LiHe₂⁶⁺ as an isosceles triangle with an apex of 120°: a lower bound from the local energy of a combination of Slater functions

An electron moves around these fixed nuclei, with positions (x, y, z) in bohr:
  1: charge 3 at (−0.093, 0, 0)
  2: charge 2 at (0.157, 0.433, 0)
  3: charge 2 at (0.157, −0.433, 0)
E is the ground-state energy. In atomic units, without the constant repulsion between the nuclei, H = −∇²/2 + V, where V is the sum over the nuclei of −(charge)/(distance from the nucleus). Write Δ for ∇².
A variational calculation with many Gaussians gives E ≈ −12.233 (computed). The task is to prove a lower bound without a basis set.

Terms that are alike share a coefficient, and are written as sums:
  Σ is over all the nuclei
  Σ_A is over nucleus 1
  Σ_B is over nuclei 2 and 3
  Σ_K is over the pairs (1, 2) and (1, 3), 0.50 apart
  Σ_L is over the pair (2, 3), 0.87 apart
Inside a sum, a is the electron's distance from the first nucleus and b from the second. So |∇a| = 1 and Δa = 2/a, and c = ∇a·∇b is the cosine of the angle between the directions to the two nuclei. Also r² = x² + y² + z².

For a positive function P, which may have cusps but no kink across a surface, the local energy of φ = P is
  W = Hφ/φ = V − ΔP/(2P).
For any state ψ, integration by parts gives ⟨ψ|H − W|ψ⟩ = ∫|∇ψ − ψ∇φ/φ|²/2 ≥ 0, so E ≥ inf W (Barta's inequality). If P is a linear combination of fixed functions, W ≥ a given bound is one linear constraint on the coefficients for each point, so the best bound comes from linear programs, and needs no integrals. Only a few constraints are active. Adding a multiple of f to P changes W at the rate ((V − W)f − Δf/2)/P. The sum of these rates, weighted by the active constraints' Lagrange multipliers, is the rate at which the best bound starts to change, so it gives the coefficient's sign. The exception is an f that outgrows P far away, as a negative coefficient would then make P negative. Limits are for ε → 0⁺. Where W diverges, the constraint is that its leading coefficient is not negative, and the rates are those of that coefficient. The rates use the printed coefficients. Multipliers and optimized values are only computed. The multipliers add up to 1, apart from those where W diverges, and negligible ones are left out. “Proved” means that P > 0 and W ≥ the bound were verified for all configurations by interval arithmetic on boxes, with 1/r as a coordinate far away, and with each pole bounded through its coefficient. Proved bounds are rounded down, and the gaps and their percentages come from the bounds and E as printed.

Far away, W tends to −k²/2 if P falls off as exp(−kr), so the bound can only approach E if k ≤ √(−2E) ≈ 4.95. Start with equal orbitals on all the nuclei, P = Σ(exp(−4.4a)). At a nucleus, W has a pole with coefficient 4.4/P minus the charge. For one nucleus of each kind:
  nucleus 1: P ≈ 1.222, coefficient 0.601
  nucleus 2: P ≈ 1.133, coefficient 1.883
No pole is negative, and E ≥ −16.9 is proved, which leaves a gap of 4.7 to the computed E. W is lowest at (0.14, 0, 0), 0.23 from nucleus 1, which is constraint (1).

Each new term comes from a scan of simple ones, with exponents and constants sized from the variational calculation. Every candidate in turn is added, with all the coefficients roughly optimized, and is set aside if that fails or makes them very large. One of the rest is picked by how close its bound comes to the computed E, with a penalty for a long formula. The other candidates shown are sampled afterwards, favouring those that gain, but leaving out any that beat it or nearly tie. Pairs of the candidates shown are tried too, though some may be skipped. A pair is kept only if it looks clearly better than those tried that include the term picked and have no tiny coefficient. The search also tries dropping a term that it added earlier. These tries are reported only when they are adopted.

Round 1. About 80 candidates are tried for a term βf, including these:
  f = exp(−4.4√(0.1 + r²)), Δf = (19.36r²/(0.1 + r²) + 4.4r²/((0.1 + r²)√(0.1 + r²)) − 13.2/√(0.1 + r²)) exp(−4.4√(0.1 + r²)).
  f = Σ_L(b exp(−4.4a) + a exp(−4.4b)), Δf = Σ_L((2/b − 8.8b/a + 19.36b − 8.8c) exp(−4.4a) + (2/a − 8.8a/b + 19.36a − 8.8c) exp(−4.4b)). It outgrows P far away, so β ≥ 0.
  f = Σ_K(exp(−4.4b)/(1 + a)), Δf = Σ_K((−8.8/(b(1 + a)) + 19.36/(1 + a) − 2/(a(1 + a)²) + 8.8c/(1 + a)² + 2/(1 + a)³) exp(−4.4b)).
  f = Σ_A(a³ exp(−4.4a)), Δf = Σ_A((12a − 35.2a² + 19.36a³) exp(−4.4a)). It outgrows P far away, so β ≥ 0.
  f = Σ_K(exp(−3.52a − 0.88b)), Δf = Σ_K((−7.04/a − 1.76/b + 0.7744(17 + 8c)) exp(−3.52a − 0.88b)).
  f = Σ_B(a² exp(−15a)), Δf = Σ_B((6 − 90a + 225a²) exp(−15a)).
  f = Σ_L(exp(−4.4b)/(0.3 + a) + exp(−4.4a)/(0.3 + b)), Δf = Σ_L((−8.8/(a(0.3 + b)) + 19.36/(0.3 + b) − 2/(b(0.3 + b)²) + 8.8c/(0.3 + b)² + 2/(0.3 + b)³) exp(−4.4a) + (−8.8/(b(0.3 + a)) + 19.36/(0.3 + a) − 2/(a(0.3 + a)²) + 8.8c/(0.3 + a)² + 2/(0.3 + a)³) exp(−4.4b)).
With all the coefficients optimized again:
  f | rate at (1) | best β | bound
  exp(−4.4√(0.1 + r²)) | 3.7 | 0.86 | −15.3
  Σ_L(b exp(−4.4a) + a exp(−4.4b)) | −4.0 | no gain (meaning under about 1% of what is left to gain)
  Σ_K(exp(−4.4b)/(1 + a)) | −0.67 | −0.14 | −16.8
  Σ_A(a³ exp(−4.4a)) | −0.35 | no gain
  Σ_K(exp(−3.52a − 0.88b)) | 5.0 | 2.5 | −14.2
  Σ_B(a² exp(−15a)) | −0.026 | −18 | −16.6
  Σ_L(exp(−4.4b)/(0.3 + a) + exp(−4.4a)/(0.3 + b)) | 1.5 | 0.096 | −16.8
Keep Σ_K(exp(−3.52a − 0.88b)), so that P = Σ(exp(−4.4a)) + β Σ_K(exp(−3.52a − 0.88b)).
With β = 3, E ≥ −14.2 is proved, which leaves a gap of 2.0.
At the optimum, the active constraint is:
  (1) (0.21, 0.2, 0), 0.24 from nucleus 2: multiplier 1

Round 2. About 80 candidates are tried for a term γf, including these:
  f = Σ_B(a³ exp(−4.4a)), Δf = Σ_B((12a − 35.2a² + 19.36a³) exp(−4.4a)). It outgrows P far away, so γ ≥ 0.
  f = Σ_K((a − b)² exp(−2.2a − 2.2b)), Δf = Σ_K((4(a − b)/a − 4.4(a − b)²/a − 4(a − b)/b − 4.4(a − b)²/b + 4(1 − c) + 9.68(1 + c)(a − b)²) exp(−2.2a − 2.2b)).
  f = Σ_L(exp(−2.2a − 4.4b) + exp(−4.4a − 2.2b)), Δf = Σ_L((−4.4/a − 8.8/b + 4.84(5 + 4c)) exp(−2.2a − 4.4b) + (−8.8/a − 4.4/b + 4.84(5 + 4c)) exp(−4.4a − 2.2b)).
  f = Σ_L(exp(−2.2a − 2.2b)), Δf = Σ_L((−4.4/a − 4.4/b + 9.68(1 + c)) exp(−2.2a − 2.2b)).
With all the coefficients optimized again:
  f | rate at (1) | best γ | bound
  Σ_B(a³ exp(−4.4a)) | −0.15 | no gain
  Σ_K((a − b)² exp(−2.2a − 2.2b)) | −0.36 | −3.2 | −13.05
  Σ_L(exp(−2.2a − 4.4b) + exp(−4.4a − 2.2b)) | 0.81 | 2.0 | −13.30
  Σ_L(exp(−2.2a − 2.2b)) | 0.56 | 9.8 | −13.03
Keep Σ_L(exp(−2.2a − 2.2b)), so that P = Σ(exp(−4.4a)) + β Σ_K(exp(−3.52a − 0.88b)) + γ Σ_L(exp(−2.2a − 2.2b)).
With γ = 10 and β = 4.4, E ≥ −13.05 is proved, which leaves a gap of 0.82.
At the optimum, the active constraints are:
  (1) (−0.09, 0.38, 0), 0.25 from nucleus 2: multiplier 0.9
  (2) (−0.05, 0, 0.11), 0.12 from nucleus 1: multiplier 0.1

Round 3. About 70 candidates are tried for a term δf, including these:
  f = Σ_K(exp(−0.88a − 3.52b)), Δf = Σ_K((−1.76/a − 7.04/b + 0.7744(17 + 8c)) exp(−0.88a − 3.52b)).
  f = Σ_K((b − a) exp(−4.4b)), Δf = Σ_K((−2/a + 2/b − 17.6 + 8.8a/b − 19.36a + 19.36b + 8.8c) exp(−4.4b)).
  f = Σ_A(a² exp(−6a)), Δf = Σ_A((6 − 36a + 36a²) exp(−6a)).
  f = Σ_K(exp(−2.2a − 2.2b)), Δf = Σ_K((−4.4/a − 4.4/b + 9.68(1 + c)) exp(−2.2a − 2.2b)).
With all the coefficients optimized again:
  f | rates at (1), (2) | weighted sum | best δ | bound
  Σ_K(exp(−0.88a − 3.52b)) | 0.43, −0.70 | 0.32 | 10 | −12.57
  Σ_K((b − a) exp(−4.4b)) | 0.40, 0.11 | 0.37 | 0.61 | −12.72
  Σ_A(a² exp(−6a)) | 0.0176, −0.121 | 0.0037 | no gain
  Σ_K(exp(−2.2a − 2.2b)) | 0.33, −0.23 | 0.27 | 2.4 | −12.58
Keep Σ_K(exp(−0.88a − 3.52b)), so that P = Σ(exp(−4.4a)) + β Σ_K(exp(−3.52a − 0.88b)) + γ Σ_L(exp(−2.2a − 2.2b)) + δ Σ_K(exp(−0.88a − 3.52b)).
With δ = 10, γ = 20 and β = 30, E ≥ −12.58 is proved, which leaves a gap of 0.35.
At the optimum, the active constraints are:
  (1) (0.04, 0, 0.28), 0.31 from nucleus 1: multiplier 0.83
  (2) (0.01, 0.52, 0), 0.17 from nucleus 2: multiplier 0.17

Round 4. So far k = 4.4. Try other values in P = Σ(exp(−ka)) + β Σ_K(exp(−0.8ka − 0.2kb)) + γ Σ_L(exp(−0.5ka − 0.5kb)) + δ Σ_K(exp(−0.2ka − 0.8kb)), optimizing the coefficients for each:
  k = 3.5: −15.82
  k = 3.9: −13.95
  k = 4.3: set aside (meaning that the optimization failed, or made a coefficient far larger)
  k = 4.4: −12.57
  k = 4.6: set aside
  k = 4.9: set aside
So k stays at 4.4.

Round 5. About 70 candidates are tried for a term ηf, including these:
  f = Σ_K((a − b)² exp(−2.2a − 2.2b)).
  f = r² exp(−4.4√(0.5 + r²)), Δf = (6 + 19.36r⁴/(0.5 + r²) + 4.4r⁴/((0.5 + r²)√(0.5 + r²)) − 30.8r²/√(0.5 + r²)) exp(−4.4√(0.5 + r²)). It outgrows P far away, so η ≥ 0.
  f = Σ_L((a − b)² exp(−2.2a − 2.2b)), Δf = Σ_L((4(a − b)/a − 4.4(a − b)²/a − 4(a − b)/b − 4.4(a − b)²/b + 4(1 − c) + 9.68(1 + c)(a − b)²) exp(−2.2a − 2.2b)).
  f = Σ_K((a − b) exp(−4.4a)), Δf = Σ_K((2/a − 2/b − 17.6 + 8.8b/a + 19.36a − 19.36b + 8.8c) exp(−4.4a)).
  f = x exp(−4.4√(0.1 + r²))/(0.1 + r²), Δf = (−22x/((0.1 + r²)√(0.1 + r²)) − 10x/(0.1 + r²)² + 19.36r²x/(0.1 + r²)² + 22r²x/((0.1 + r²)²√(0.1 + r²)) + 8r²x/(0.1 + r²)³) exp(−4.4√(0.1 + r²)).
With all the coefficients optimized again:
  f | rates at (1), (2) | weighted sum | best η | bound
  Σ_K((a − b)² exp(−2.2a − 2.2b)) | −0.012, 0.032 | −0.0045 | no gain
  r² exp(−4.4√(0.5 + r²)) | −0.0038, −0.0023 | −0.0035 | no gain
  Σ_L((a − b)² exp(−2.2a − 2.2b)) | −0.015, 0.050 | −0.0040 | −5.7 | −12.55
  Σ_K((a − b) exp(−4.4a)) | 0.041, 0.057 | 0.044 | 0.37 | −12.56
  x exp(−4.4√(0.1 + r²))/(0.1 + r²) | 0.046, −0.00054 | 0.038 | no gain
Keep Σ_L((a − b)² exp(−2.2a − 2.2b)), so that P = Σ(exp(−4.4a)) + β Σ_K(exp(−3.52a − 0.88b)) + γ Σ_L(exp(−2.2a − 2.2b)) + δ Σ_K(exp(−0.88a − 3.52b)) + η Σ_L((a − b)² exp(−2.2a − 2.2b)).
With η = −6, δ = 9, γ = 13 and β = 23.2, E ≥ −12.57 is proved, which leaves a gap of 0.34.
At the optimum, the active constraints are:
  (1) (0.05, 0, 0.29), 0.32 from nucleus 1: multiplier 0.39
  (2) (−0.31, 0, 0), 0.22 from nucleus 1: multiplier 0.31
  (3) (0.08, 0.41, 0.21), 0.22 from nucleus 2: multiplier 0.3

Round 6. About 70 candidates are tried for a term ζf, including these:
  f = Σ_L(exp(−2.2a − 4.4b) + exp(−4.4a − 2.2b)).
  f = Σ_K((a − b)² exp(−2.2a − 2.2b)).
  f = Σ_K(exp(−4.4b)/(0.3 + a)), Δf = Σ_K((−8.8/(b(0.3 + a)) + 19.36/(0.3 + a) − 2/(a(0.3 + a)²) + 8.8c/(0.3 + a)² + 2/(0.3 + a)³) exp(−4.4b)).
  f = Σ_B(exp(−4.4a)/(0.3 + a)), Δf = Σ_B((−8.8/(a(0.3 + a)) + 19.36/(0.3 + a) − 2/(a(0.3 + a)²) + 8.8/(0.3 + a)² + 2/(0.3 + a)³) exp(−4.4a)).
  f = Σ_A(exp(−4.4a)/(0.3 + a)), Δf = Σ_A((−8.8/(a(0.3 + a)) + 19.36/(0.3 + a) − 2/(a(0.3 + a)²) + 8.8/(0.3 + a)² + 2/(0.3 + a)³) exp(−4.4a)).
  f = Σ_K(exp(−4.4a − 2.2b)), Δf = Σ_K((−8.8/a − 4.4/b + 4.84(5 + 4c)) exp(−4.4a − 2.2b)).
With all the coefficients optimized again:
  f | rates at (1), (2), (3) | weighted sum | best ζ | bound
  Σ_L(exp(−2.2a − 4.4b) + exp(−4.4a − 2.2b)) | −0.0036, −0.020, 0.016 | −0.0028 | no gain
  Σ_K((a − b)² exp(−2.2a − 2.2b)) | −0.016, 0.032, −0.0041 | 0.0025 | 6.9 | −12.55
  Σ_K(exp(−4.4b)/(0.3 + a)) | −0.14, −0.18, 0.21 | −0.047 | −0.96 | −12.52
  Σ_B(exp(−4.4a)/(0.3 + a)) | −0.18, −0.12, 0.095 | −0.079 | −0.053 | −12.55
  Σ_A(exp(−4.4a)/(0.3 + a)) | −0.15, −0.014, −0.15 | −0.11 | −0.39 | −12.52
  Σ_K(exp(−4.4a − 2.2b)) | −0.028, −0.038, −0.024 | −0.030 | −6.8 | −12.48
Keep Σ_K(exp(−4.4a − 2.2b)), so that P = Σ(exp(−4.4a)) + β Σ_K(exp(−3.52a − 0.88b)) + γ Σ_L(exp(−2.2a − 2.2b)) + δ Σ_K(exp(−0.88a − 3.52b)) + η Σ_L((a − b)² exp(−2.2a − 2.2b)) + ζ Σ_K(exp(−4.4a − 2.2b)).
With ζ = −7, η = −10, δ = 18, γ = 22 and β = 44, E ≥ −12.49 is proved, which leaves a gap of 0.26.
At the optimum, the active constraints are:
  (1) (0.1, 0, 0.18), 0.26 from nucleus 1: multiplier 0.39
  (2) (0.08, 0.33, 0.18), 0.22 from nucleus 2: multiplier 0.35
  (3) (−0.23, 0, 0), 0.14 from nucleus 1: multiplier 0.23
  (4) (0.25, 0.48, 0), 0.10 from nucleus 2: multiplier 0.03

Round 7. About 70 candidates are tried for a term κf, including these:
  f = Σ_K(exp(−4.4b)/(0.3 + a)).
  f = x² exp(−4.4√(0.5 + r²))/(0.5 + r²), Δf = (2/(0.5 + r²) − 30.8x²/((0.5 + r²)√(0.5 + r²)) − 14x²/(0.5 + r²)² + 19.36r²x²/(0.5 + r²)² + 22r²x²/((0.5 + r²)²√(0.5 + r²)) + 8r²x²/(0.5 + r²)³) exp(−4.4√(0.5 + r²)).
  f = Σ_K(ab exp(−7.5a − 7.5b)), Δf = Σ_K((2a/b + 2b/a − 15a(2 + c) − 15b(2 + c) + 2c + 112.5ab(1 + c)) exp(−7.5a − 7.5b)).
  f = z² exp(−6√(0.5 + r²)), Δf = (2 + 36r²z²/(0.5 + r²) + 6r²z²/((0.5 + r²)√(0.5 + r²)) − 42z²/√(0.5 + r²)) exp(−6√(0.5 + r²)).
  f = Σ_B(a² exp(−15a)).
With all the coefficients optimized again:
  f | rates at (1), (2), (3), (4) | weighted sum | best κ | bound
  Σ_K(exp(−4.4b)/(0.3 + a)) | −0.0807, 0.124, −0.131, 0.585 | −0.00065 | no gain
  x² exp(−4.4√(0.5 + r²))/(0.5 + r²) | −0.0018, −0.0018, −0.00048, −0.0013 | −0.0015 | −45 | −12.438
  Σ_K(ab exp(−7.5a − 7.5b)) | 0.000090, 0.00056, 0.00011, 0.00027 | 0.00026 | 61 | −12.462
  z² exp(−6√(0.5 + r²)) | −0.00015, −0.00019, −0.00031, −0.00028 | −0.00020 | −200 | −12.457
  Σ_B(a² exp(−15a)) | −0.00047, 0.0019, −0.00018, 0.0038 | 0.00055 | no gain
Keep x² exp(−4.4√(0.5 + r²))/(0.5 + r²), so that P = Σ(exp(−4.4a)) + β Σ_K(exp(−3.52a − 0.88b)) + γ Σ_L(exp(−2.2a − 2.2b)) + δ Σ_K(exp(−0.88a − 3.52b)) + η Σ_L((a − b)² exp(−2.2a − 2.2b)) + ζ Σ_K(exp(−4.4a − 2.2b)) + κx² exp(−4.4√(0.5 + r²))/(0.5 + r²).
With κ = −40, ζ = −7, η = −9, δ = 14, γ = 17 and β = 34.8, E ≥ −12.45 is proved, which leaves a gap of 0.22.

In all, P = Σ(exp(−4.4a)) + 34.8 Σ_K(exp(−3.52a − 0.88b)) + 17 Σ_L(exp(−2.2a − 2.2b)) + 14 Σ_K(exp(−0.88a − 3.52b)) − 9 Σ_L((a − b)² exp(−2.2a − 2.2b)) − 7 Σ_K(exp(−4.4a − 2.2b)) − 40x² exp(−4.4√(0.5 + r²))/(0.5 + r²)
gives E ≥ −12.45. The gap is 1.8% of the binding energy, −E.